Handy–Bessis bounds for the Cornell potential −2/r + 2r (three dimensions, ℓ = 1)

A particle in three dimensions has H = p² + V(r), with V = −2/r + 2r and ħ = 2m = 1. Its angular momentum is ℓ = 1. Bound the lowest level of this sector, E₀.

Bounds, including derived ones, are rounded outwards (lower ones down, upper ones up). Widths and widening factors come from the printed numbers.

The reduced radial function u obeys −u″ + Uu = Eu, with U = 2r⁻² − 2r⁻¹ + 2r, and vanishes at the origin like r². The lowest state has no node, so μₜ = ∫rᵗ Gu dr, with G = r², are the moments of a positive measure. For a test function Gh, (H − E)Gh = GR with
  R = −h″ − 4r⁻¹h′ + (2r − 2r⁻¹ − E)h.
At E = E₀, ∫GRu dr = 0. Taking h = rᵗ gives
  2μₜ₊₁ − Eμₜ − 2μₜ₋₁ − t(t + 3)μₜ₋₂ = 0
With μ₀ = 1, in terms of E and μ₁,
  μ₋₁ = −0.5E + μ₁
  μ₂ = 1 − E + 2μ₁ + 0.5Eμ₁
  μ₃ = 5 + 0.5E − 0.5E² + μ₁ + Eμ₁ + 0.25E²μ₁
  μ₄ = 1 + 1.5E + 0.25E² − 0.25E³ + 11μ₁ + Eμ₁ + 0.5E²μ₁ + 0.125E³μ₁
  μ₅ = (304 − 208E + 4E² + 2E³ − 2E⁴ + 464μ₁ + 216Eμ₁ + 12E²μ₁ + 4E³μ₁ + E⁴μ₁)/16

Their Hankel matrix must be positive, also when weighted by r⁻¹. For instance,
  μ₂ − μ₁² = 1 − E + 2μ₁ + 0.5Eμ₁ − μ₁² ≥ 0
  μ₁μ₃ − μ₂² = −1 + 2E − E² + μ₁ + 3.5Eμ₁ + 0.5E²μ₁ − 3μ₁² − Eμ₁² ≥ 0
Where that fails, some h has R > 0, which the integral above forbids at E₀. At E = 3.7,
  h = r⁵ + 100r⁴ − 1600r³ + 9300r² − 24200r + 24260
  h′ = 5r⁴ + 400r³ − 4800r² + 18600r − 24200
  h″ = 20r³ + 1200r² − 9600r + 18600
  R = 2r⁶ + 196.3r⁵ − 3572r⁴ + 24280r³ − 82410r² + 148260r − 134362 + 48280r⁻¹
R is positive for r > 0, with minimum 39 at r ≈ 2.50. As h > 0 too, the local energy E + R/h exceeds E, and E₀ > 3.7 (Barta).
At E = 4.2,
  h = r⁷ + 1000r⁶ − 18000r⁵ + 125000r⁴ − 394000r³ + 400000r² + 610000r − 1280000
  h′ = 7r⁶ + 6000r⁵ − 90000r⁴ + 500000r³ − 1182000r² + 800000r + 610000
  h″ = 42r⁵ + 30000r⁴ − 360000r³ + 1500000r² − 2364000r + 800000
  R = 2r⁸ + 1995.8r⁷ − 40202r⁶ + 323530r⁵ − 1331000r⁴ + 2924800r³ − 3172000r² + 1170000r + 156000 + 120000r⁻¹
R is positive for r > 0, with minimum 1800 at r ≈ 3.30. Here h changes sign at r ≈ 3.14. Kept only where h < 0, so that hR < 0, the test function is a trial state of energy below E, so E₀ < 4.2.
The table has the best bounds found as more moments are used, each with an exactly checked h. Diagonalization guides the search for E. The interval's width is relative to the first excitation energy in this sector, E₁ − E₀ ≈ 2.72.

moments up to | matrix size | E₀ | width | seconds
r² | 2 | none | — | 0.01
r⁴ | 3 | [2.6, 7.5] | 1.8 | 0.04
r⁶ | 4 | [3.78, 5.7] | 0.71 | 0.02
r⁸ | 5 | [3.917, 4.14] | 0.082 | 0.03
r¹⁰ | 6 | [3.925, 3.958] | 0.012 | 0.03
r¹² | 7 | [3.942, 3.9496] | 0.0028 | 0.04
r¹⁴ | 8 | [3.94815, 3.9491] | 3.5×10⁻⁴ | 0.06
r¹⁶ | 9 | [3.948392, 3.94862] | 8.4×10⁻⁵ | 0.06
r²⁰ | 11 | [3.9484224, 3.9484282] | 2.1×10⁻⁶ | 0.08
r²⁴ | 13 | [3.94842715, 3.94842729] | 5.1×10⁻⁸ | 0.1

With moments up to r⁸: leaving out the matrix weighted by r⁻¹ widens the interval to [3.917, 4.35], by a factor of 1.9. Any positive factor may multiply both the measure and the test function, which changes the recursion. With moments up to r⁸, and factors scaled to the diagonalized state's size:

factor | E₀ | width
exp(−0.7r) | [3.912, 3.956] | 0.016
exp(−1.6r) | [3.9472, 3.9528] | 0.0021
exp(−4r) | [3.9473, 3.978] | 0.011

With the factor exp(−1.6r),
  R = −h″ + (3.2 − 4r⁻¹)h′ + (2r − 2.56 + 4.4r⁻¹ − E)h
  2μₜ₊₁ − [2.56 + E]μₜ + 0.4(8t + 11)μₜ₋₁ − t(t + 3)μₜ₋₂ = 0
At E = 3.93,
  h = r⁵ + 1000r⁴ − 6400r³ + 7000r² + 13200r + 14930
  h′ = 5r⁴ + 4000r³ − 19200r² + 14000r + 13200
  h″ = 20r³ + 12000r² − 38400r + 14000
  R = 2r⁶ + 1993.51r⁵ − 19269.6r⁴ + 72696r³ − 136630r² + 134992r − 66575.7 + 12892r⁻¹
R is positive for r > 0, with minimum 11 at r ≈ 1.35. Also h > 0, so E₀ > 3.93.
At E = 3.99,
  h = r⁵ − 16r⁴ + 80r³ − 70r² − 186r − 165
  h′ = 5r⁴ − 64r³ + 240r² − 140r − 186
  h″ = 20r³ − 192r² + 480r − 140
  R = 2r⁶ − 38.55r⁵ + 285.2r⁴ − 979.2r³ + 1654.5r² − 1307.7r + 367.15 + 18r⁻¹
R is positive for r > 0, with minimum 0.66 at r ≈ 2.19. Here h changes sign at r ≈ 3.93, so E₀ < 3.99.

moments up to | E₀ with this factor | width | seconds
r² | ≥ 3.45 | — | 0.02
r⁴ | [3.67, 4.08] | 0.15 | 0.03
r⁶ | [3.932, 3.978] | 0.017 | 0.04
r⁸ | [3.9472, 3.9528] | 0.0021 | 0.04
r¹⁰ | [3.9477, 3.94851] | 3.0×10⁻⁴ | 0.04
r¹² | [3.948411, 3.94849] | 2.9×10⁻⁵ | 0.05
r¹⁴ | [3.9484243, 3.9484288] | 1.7×10⁻⁶ | 0.07
r¹⁶ | [3.94842670, 3.94842725] | 2.0×10⁻⁷ | 0.08

Together, these bounds put E₀ in [3.94842715, 3.94842725].

Perturbation theory about the Coulomb potential −6.4/r, whose lowest state is r² exp(−1.6r), multiplies that state by 1 + h₁ + h₂ + …, with
  h₁ = (88r − 25r²)/80
  h₂ = (620049r² − 372400r³ + 60000r⁴)/1228800
Its partial sums, of the terms as rounded, compare with the best bounds on E₀ as follows.

order | energy term | sum | (sum − nearer bound)/(E₁ − E₀)
0 and 1 | 4.085 | 4.0850 | 0.050
2 | ≈ −0.2060 | 3.8790 | −0.026
3 | ≈ 0.1460 | 4.0250 | 0.028
4 | ≈ −0.2410 | 3.7840 | −0.060
5 | ≈ 0.6355 | 4.4195 | 0.17
6 | ≈ −2.0333 | 2.3862 | −0.57

Let E* be the lowest level for ℓ = 2. With test functions r³ exp(−1.6r) h,
  R = −h″ + (3.2 − 6r⁻¹)h′ + (2r − 2.56 + 7.6r⁻¹ − E)h
  2μₜ₊₁ − [2.56 + E]μₜ + 0.4(8t + 19)μₜ₋₁ − t(t + 5)μₜ₋₂ = 0
  μ₋₁ = (64 + 25E − 50μ₁)/190
  μ₂ = (−4170 + 375E + 466μ₁ + 475Eμ₁)/950
  μ₃ = (65620 − 80250E + 9375E² − 302676μ₁ + 42050Eμ₁ + 11875E²μ₁)/47500
At E = 5.69,
  h = r⁵ + 600r⁴ − 4700r³ + 8000r² + 6300r + 9000
  h′ = 5r⁴ + 2400r³ − 14100r² + 16000r + 6300
  h″ = 20r³ + 7200r² − 28200r + 16000
  R = 2r⁶ + 1191.75r⁵ − 14326.4r⁴ + 66965r³ − 155840r² + 190825r − 118210 + 30600r⁻¹
R is positive for r > 0, with minimum 84 at r ≈ 1.84. Also h > 0, so E* > 5.69.
At E = 5.77,
  h = r⁵ − 17r⁴ + 92r³ − 130r² − 134r − 100
  h′ = 5r⁴ − 68r³ + 276r² − 260r − 134
  h″ = 20r³ − 204r² + 552r − 260
  R = 2r⁶ − 42.33r⁵ + 349.21r⁴ − 1423.16r³ + 3009.3r² − 3111.78r + 1205.8 + 44r⁻¹
R is positive for r > 0, with minimum 1.3 at r ≈ 2.99. Here h changes sign at r ≈ 5.25, so E* < 5.77.
Moments up to r¹⁶ put E* in [5.7261581, 5.72615961], and E* − E₀ in [1.77773085, 1.77773246].